An off-centre donor in a flat parabolic dot

The confinement has ω_x = 2 and ω_y = 2. In effective atomic units and without spin, H = ½p² + 2(x − 3)² + 2y² − 1/r. Enclose E, the lowest level with odd parity under y → −y, in the 2D continuum.

Bounds, including intermediate ones, are rounded outwards (lower ones down, upper ones up). Gaps and percentages come from the printed numbers.

Expanded, H = H₀ − 1/r with H₀ = ½p² + 2r² − 12x + 18. Its normal modes have Ω = 2 along x; Ω = 2 along y, with one quantum of 2 for the odd parity. So its spectrum in the sector starts at E₀ = 4.

Dropping the harmonic terms leaves the Coulomb level n = 3/2, so E ≥ −2/9. Giving 0.15p² to the attraction puts its level n = 3/2 at −(2/9)/0.3. Then H₀ − 0.15p² starts at 4·√0.7 ≥ 3.3466. Together, E ≥ 2.6058. From above, the trial function r e^(−λr) with n, abs(m) = 3/2, 1 has ⟨H⟩ = 0.5λ² − (2/3)λ + 18 + 10/λ², and λ = 2.3 gives E ≤ 21.0021.

To prove E ≥ ε, show that H − ε has no negative eigenvalue. For a share t of the kinetic energy, write H − ε = [t(p² + λ²)/2 − 1/r] + W. The bracket is diagonal in the Sturmians, which are Coulomb functions with the common exponent λ and ⟨1/r⟩ = 1. Its entries are tλn − 1, with n = radial nodes + |m| + ½, so only the first few are negative. If W ≥ 0, then W ≥ WP(PWP)⁻¹PW for any projector P (Aronszajn), and with P on a few Sturmians that leaves a finite matrix. For one function φ, with w = ⟨s, Wφ⟩ on each Sturmian s, the determinant changes sign, so that one negative eigenvalue is lifted, if ⟨φ, Wφ⟩ + Σw²/(tλn − 1) < 0. Sturmians left out of a table have w = 0.

Take t = 0.19, λ = 2.5 and ε = 3. Then H₀ − 0.095p² starts at 4·√0.81 ≥ 3.6000. That is at least ε + tλ²/2 = 3.59375, so W ≥ 0. For the single Sturmian φ with n, abs(m) = 3/2, 1,
  Wφ = [3.0375/r + 11.875 + 2r² − 12x]φ.
The table has each operator's element between s and φ at λ = 1. By scaling, w is their sum with the weights 11.875/2.5 = 4.75, 2/2.5³ = 0.128 and −12/2.5² = −1.92, plus 3.0375 for s = φ.
s (n, abs(m)) | overlap | r² | x | w | tλn − 1 | w²/(tλn − 1)
3/2, 1 | 3/2 | 15/2 | 0 | 11.12 | −0.2875 | −430.1
5/2, 1 | −√3/2 | −15√3/2 | 0 | −5.776 | 0.1875 | 177.9
5/2, 2 | 0 | 0 | 5√3/4 | −4.157 | 0.1875 | 92.16
7/2, 1 | 0 | 15√6/4 | 0 | 1.176 | 0.6625 | 2.088
7/2, 2 | 0 | 0 | −√15/4 | 1.859 | 0.6625 | 5.216
9/2, 1 | 0 | −3√10/4 | 0 | −0.3036 | 1.1375 | 0.081
The last column and ⟨φ, Wφ⟩ = 11.12 add up to −140 < 0. That lifts the bracket's only negative entry, so E ≥ 3.

Now P takes all Sturmians with n ≤ N. The upper bound is Rayleigh–Ritz's in the same shells, with its own λ, and both are checked in interval arithmetic.
N | functions | λ | t | lower | upper | gap/binding | seconds, given λ
3/2 | 1 | 2.6 | 0.18 | 3.0 | 22 | 58 | 0.01
5/2 | 3 | 2.7 | 0.121 | 3.3 | 15 | 35 | 0.01
7/2 | 6 | 2.7 | 0.094 | 3.46 | 10.6 | 22 | 0.01
11/2 | 15 | 3 | 0.061 | 3.60 | 6.4 | 8.5 | 0.01
15/2 | 28 | 3 | 0.054 | 3.64 | 4.66 | 3.1 | 0.02
21/2 | 55 | 4 | 0.0333 | 3.666 | 3.86 | 0.59 | 0.03
29/2 | 105 | 4 | 0.03297 | 3.66974 | 3.6782 | 0.026 | 0.08
41/2 | 210 | 6 | 0.0165 | 3.669862 | 3.669912 | 1.5e-4 | 0.3
57/2 | 406 | 6 | 0.01649 | 3.66988586 | 3.669886394 | 1.6e-6 | 0.7
73/2 | 666 | 8 | 0.0097 | 3.66988638821 | 3.66988638834 | 3.9e-10 | 1
The binding energy obeys 0.33011361166 ≤ E₀ − E ≤ 0.33011361179, and relative gaps use its lower end. The earlier lower bounds fall short of the best upper one by 1180% (free atom), 322% (shared kinetic energy) and 203% (one-function projection).

Keeping only the lowest angular momenta, at N = 41/2 and the same λ, with t searched afresh:
max abs(m) | its weight in ψ at N = 73/2 (uncertified) | lower | upper
1 | 0.0289 | 2.6 | 21
2 | 0.0966 | 3.0 | 15
3 | 0.1618 | 3.23 | 10.1
4 | 0.1916 | 3.37 | 7.5
5 | 0.1794 | 3.47 | 5.9

The best Ritz function's moments (uncertified), with the first trial's in brackets, are ⟨1/r⟩ ≈ 0.332 (1.53), ⟨x²⟩ ≈ 9.09 (0.236), ⟨y²⟩ ≈ 0.747 (0.709) and ⟨x⟩ ≈ 2.97 (0).

Varying the offset, which leaves E₀ the same:
offset | binding at least | at most
0.3 | 1.27461 | 1.27462
1.8 | 0.54375 | 0.54376
3 | 0.33011 | 0.33012
3.9 | 0.25480 | 0.25483

The sector's lowest level of H + gx is concave in g, and its slope is the mean ⟨x⟩. So the chords between lower bounds at ±g and E ≤ 3.66988638834 enclose that mean.
g | lower at g | lower at −g | mean ≥ | ≤
4 | 13.50899862625 | −10.24850540000 | 2.4 | 3.5
0.4 | 4.83868939537 | 2.46037413267 | 2.92 | 3.03
0.04 | 3.78859975634 | 3.55076593510 | 2.967 | 2.979